The saturation field of the spin-(2, 3/2) Heisenberg chain with biquadratic and bicubic exchange

Each cell n ∈ ℤ has spins aₙ and bₙ of lengths 2 and 3/2 (ħ = 1), and

H = H₀ − h Sᶻ_total, with H₀ = Σₙ [aₙ·bₙ + bₙ·aₙ₊₁ − 0.2 [(aₙ·bₙ)² + (bₙ·aₙ₊₁)²] + 0.05 [(aₙ·bₙ)³ + (bₙ·aₙ₊₁)³]].

Bracket h_sat, the least h at which the polarized state is a ground state.

Bounds and percentage ranges are rounded outwards (lower ends down, upper ends up). Excesses come from the printed numbers.

The polarized state has ⟨H₀⟩ = 2 × 3 − 2 × 0.2 × 9 + 2 × 0.05 × 27 = 5.1 per cell. A magnon (one spin lowered by a step) of momentum k costs an eigenvalue of h + T, where the Hermitian matrix T has

T_aa = −2.6625, T_bb = −3.55, T_ab = 0.8875√3 (1 + e^(−ik)).

With u = cos k, det(h + T) = h² − 6.2125h − (15123/3200)u + 15123/3200. This is h(h − 6.2125) at k = 0 and (h − 3.55)(h − 2.6625) at k = π. Over all k, the largest root in h occurs at k = 0. Below it a magnon lowers the energy, so h_sat ≥ h₁ = 6.2125, where det(h + T) = −(15123/3200)(u − 1).

N magnons that change H₀ by E prove h_sat ≥ −E/N. A site named twice is lowered twice. On Bloch sums of the magnon pairs a₁a₁, a₁b₁, b₁b₁ and b₁a₂ with momentum 0, H₀ changes by [[−6.675, 2.00625√2, −1.35√2, 2.00625√2], [2.00625√2, −6.675, 3.125, 0], [−1.35√2, 3.125, −9.8, 3.125], [2.00625√2, 0, 3.125, −6.675]], with lowest level at most −14.8589, so h_sat ≥ 7.4294, above h₁. Each row below limits the span from the first magnon to the last, in sites ordered a₁, b₁, a₂, …, which cramps the larger N.

N | greatest span | states | momentum | mean span | h_sat ≥ | above h₁?
2 | 48 | 98 | 0 | 0.5 | 7.6502 | yes
3 | 24 | 650 | 0 | 0.6 | 9.0278 | yes
4 | 12 | 909 | 0 | 2.5 | 8.4947 | yes
5 | 8 | 972 | 0 | 3.5 | 8.5509 | yes
6 | 6 | 841 | 0 | 4.2 | 8.8943 | yes

The three magnons favour b₁b₁b₁ (45%), a₁b₁b₁ (13%) and b₁b₁a₂ (13%), with the rest spread over other configurations.

From above, H is the sum of the translates of

K = a₂·b₂ + b₁·a₂ − (1/5) [(a₂·b₂)² + (b₁·a₂)²] + (1/20) [(a₂·b₂)³ + (b₁·a₂)³] − h[aᶻ₂ + (1/2) (bᶻ₁ + bᶻ₂)],

whose polarized state lies below all its states with 1, 2, 3 and 4 magnons beyond h ≈ 6.213, 8.103, 9.612 and 9.174 respectively (no larger number needs more than the highest of these), so h_sat ≤ 9.612. Longer runs of sites, and added terms that cancel between translates, give these upper bounds:

best cluster tried of each length | equal shares | best terms added | excess over 9.0278 | time
b₁a₂b₂ | 9.612 | 9.612 | 6.5% | 0.1 s
a₁…b₂ | 13.460 | 9.198 | 1.9% | 0.5 s
b₁…b₃ | 12.245 | 9.069 | 0.46% | 5 s

So 9.0278 ≤ h_sat ≤ 9.069, which exceeds h₁ by 45.3 to 46.0%. The lower bound comes from the row with N = 3 and greatest span 24, and the upper from the row b₁…b₃, by separate certificates that are not printed.

With coupling g on (aₙ·bₙ)³ + (bₙ·aₙ₊₁)³, and 2, 3 and 4 magnons kept within spans of only 32, 16 and 10 sites, which can understate or hide their binding:

g | h₁ | reached at | from 2 to 4 magnons | best upper bound on b₁…b₃
0.025 | 4.85625 | k = 0 | 7.3552 (N = 3) | 7.3927
0.075 | 7.56875 | k = 0 | 10.7024 (N = 3) | 10.7472
0.1 | 8.925 | k = 0 | 12.3782 (N = 3) | 12.4270
0.15 | 11.6375 | k = 0 | 15.7315 (N = 3) | 15.7886
0.2 | 14.35 | k = 0 | 19.0862 (N = 3) | 19.1520